Classical Heisenberg spins on the ruby lattice, with J₁, J₂, J₃ and J₆

The infinite ruby lattice has sites (−1,−1), (2,−1), (1,1), (3,1), (−1,2), (1,3), repeated with periods (5,0) and (0,5), with metric R² = x² + xy + y². Each site has a classical unit vector S in three dimensions, and H = Σ J Sᵢ·Sⱼ, counting each pair once, with couplings labelled by symmetry class.

class | R² | example | pairs per site
1 | 3 | (2,−1) to (1,1) | 1
2 | 4 | (1,1) to (3,1) | 1
3 | 7 | (4,−1) to (1,1) | 1
6 | 13 | (1,1) to (4,2) | 2

Bound the ground-state energy per site, E₀, for (J₁, J₂, J₃, J₆) = (−6, −4, −1, 1), (12, 5, −9, −7), (12, −9, −3, −4) and (−10, 2, −2, 1).

Decimal bounds are rounded outwards (lower ones down, upper ones up). Gaps come from the printed bounds.

The Luttinger–Tisza method relaxes |S| = 1 on every site to ⟨|S|²⟩ = 1 on average. The energy is then a quadratic form in Fourier modes, so E₀ ≥ min λ(k), where λ is the lowest eigenvalue of Λ = ½ Σ J e^(ik·r), summed over the separations r from one sublattice to another. Here k·r = ux + vy, and the sublattices are those of (1,1), (1,3), (3,1), (2,−1), (−1,2) and (−1,−1). The nonzero upper entries are
Λ₁₂ = Λ₅₆ = (1/2)J₂ e^(2iv)
Λ₁₃ = Λ₄₆ = (1/2)J₂ e^(2iu)
Λ₁₄ = Λ₃₆ = (1/2)J₁ e^(i(u−2v)) + (1/2)J₆(e^(i(u+3v)) + e^(i(−4u+3v)))
Λ₁₅ = Λ₂₆ = (1/2)J₁ e^(i(−2u+v)) + (1/2)J₆(e^(i(3u+v)) + e^(i(3u−4v)))
Λ₁₆ = (1/2)J₃(e^(i(3u−2v)) + e^(i(−2u+3v)))
Λ₂₃ = Λ₄₅ = (1/2)J₂ e^(i(2u−2v))
Λ₂₄ = Λ₃₅ = (1/2)J₁ e^(i(u+v)) + (1/2)J₆(e^(i(u−4v)) + e^(i(−4u+v)))
Λ₂₅ = (1/2)J₃(e^(i(3u−v)) + e^(i(−2u−v)))
Λ₃₄ = (1/2)J₃(e^(i(−u+3v)) + e^(i(−u−2v)))

Symmetric points of the zone, with some exact eigenvalues, are:
k₁ = (0°, 0°): J₂ − J₁ − J₃ − 2J₆, (2J₃ − J₁ − J₂ − 2J₆)/2 (×2), (J₁ − J₂ − 2J₃ + 2J₆)/2 (×2), J₁ + J₂ + J₃ + 2J₆
k₂ = (36°, 0°): (J₁ − J₂ − 2J₆)/2, (2J₆ − J₁ − J₂)/2, and four more
k₃ = (−24°, 24°): (2J₁ − J₂ − J₃ − 2J₆)/2, (J₃ + 2J₆ − 2J₁ − J₂)/2, and four more

For (−6, −4, −1, 1), in terms of each class's mean C = ⟨Sᵢ·Sⱼ⟩, the energy per site is E = −6C₁ − 4C₂ − C₃ + 2C₆ ≥ −13. A squared sum of the spins a, b, c, … of a cluster is never negative, and averaging it over the cluster's symmetry images constrains these means. Brackets give the classes of its pairs. Elaborate squares can do better than simple ones, but are listed only where they match the best bound from λ.
On the triangle a (1,1), b (3,1), c (−1,2) [ac in class 1; ab in 2; bc in 6], ⟨|2a − b − c|²⟩ = 6 − 4C₁ − 4C₂ + 2C₆, so L₁ = 3 − 2C₁ − 2C₂ + C₆ ≥ 0. So E + 9 = 2L₁ + 2(1 − C₁) + (1 − C₃) ≥ 0.
In floating point, λ = −9, −6.7284, −6 at the symmetric points. The least found is −9, at k₁.
Collinear spins at azimuth k·r + φ on the site at r (one φ for each sublattice), with k = (0°, 0°), φ = (0°, 0°, 0°, 0°, 0°, 0°), all at polar angle 90° (as whenever none is given), have C = (1, 1, 1, 1) and E = −9. So E₀ = −9. Relative to the size of the upper bound, the gaps were 44% (bonds) and 0 (squares).

For (12, 5, −9, −7), E = 12C₁ + 5C₂ − 9C₃ − 14C₆ ≥ −40.
On the equilateral triangle a (1,1), b (3,1), c (1,3) [all pairs in class 2], ⟨|a + b + c|²⟩ = 3 + 6C₂, so L₂ = 1 + 2C₂ ≥ 0.
On (1,1), (4,2), (2,4) [bc in 2; ab, ac in 6], L₃ = ⟨|b + c − a|²⟩ = 3 + 2C₂ − 4C₆ ≥ 0.
On the rectangle a (2,−1), b (4,−1), c (1,1), d (3,1) [ac, bd in 1; ab, cd in 2; ad, bc in 3], ⟨|a − b + c − d|²⟩ = 4 + 4C₁ − 4C₂ − 4C₃, so L₄ = 1 + C₁ − C₂ − C₃ ≥ 0. So E + 26 = (7/2)L₂ + (7/2)L₃ + 9L₄ + 3(1 + C₁) ≥ 0.
Here λ = −21/2, −21.7942, −26 at the symmetric points. The least found is −26, at k₃.
Coplanar spins with k = (24°, −24°), φ = (0°, −72°, 72°, 108°, −108°, 180°) have C = (−1, −1/2, 1/2, 1/2) and E = −26. So E₀ = −26. The gaps were 54% (bonds) and 0 (squares). The lower bound used only ⟨|S|²⟩ = 1, so it holds for every mode. The uniform mode has eigenvalue −6, so at magnetization M, E ≥ −26 + 20M², and a field h ≥ 40, which adds −hM, saturates the spins.

For (12, −9, −3, −4), E = 12C₁ − 9C₂ − 3C₃ − 8C₆ ≥ −32.
On the sites of L₁, L₅ = ⟨|a − b + c|²⟩ = 3 + 2C₁ − 2C₂ − 2C₆ ≥ 0.
On a (2,−1), b (4,−1), c (1,1), d (1,3) [ac in 1; ab, cd in 2; bc in 3; ad, bd in 6], L₆ = ⟨|2a + b + c − d|²⟩ = 7 + 4C₁ + 2C₂ + 2C₃ − 6C₆ ≥ 0. So E + 16 = (11/3)L₄ + 3L₅ + (1/3)L₆ + (1 + C₁) ≥ 0.
Here λ = −10, −14.8788, −13 at the symmetric points. The least found is −14.8788, at k₂. A grid of N steps along each reciprocal period misses at most B(2π/N)²/8, where B sums bounds on Λ's second derivatives in those phases. With B = 11, the grids N = 8, 64, 8192 (refined only where needed, in interval arithmetic) each have the least λ = −14.8788, and so prove E₀ ≥ −15.73, −14.893, −14.8789, in 0.1 s.
Coplanar spins with k = (37.9°, 18.9°), φ = (0°, 26.1°, 52.3°, 180°, −153.9°, −127.7°) have C = (−0.906567, 0.086045, −0.045161, 0.192516) and E ≤ −13.0578. Noncoplanar spins, optimized in the 24-site cell with periods (10,0), (0,10) (directions not listed), have C = (−0.72932, 0.23977, 0.03091, 0.48454) and E ≤ −14.8788. So −14.8789 ≤ E₀ ≤ −14.8788. The gaps were 115% (bonds), 7.5% (squares) and 0.00067% (Luttinger–Tisza, all from the grid and rounding).

For (−10, 2, −2, 1), E = −10C₁ + 2C₂ − 2C₃ + 2C₆ ≥ −16.
On the sites of L₄, ⟨|c + d − a − b|²⟩ = 4 − 4C₁ + 4C₂ − 4C₃, so L₇ = 1 − C₁ + C₂ − C₃ ≥ 0.
On the sites of L₆, L₈ = ⟨|2a + b − c + d|²⟩ = 7 − 4C₁ + 2C₂ − 2C₃ + 6C₆ ≥ 0. So E + 11 = (4/3)L₇ + (1/3)L₈ + (22/3)(1 − C₁) ≥ 0.
Here λ = −8, −10.6788, −11 at the symmetric points. The least found is −11, at k₃.
Coplanar spins with k = (48°, 24°), φ = (0°, 72°, 144°, 0°, 72°, 144°) have C = (1, −1/2, −1/2, −1/2) and E = −11. So E₀ = −11. The gaps were 45% (bonds) and 0 (squares).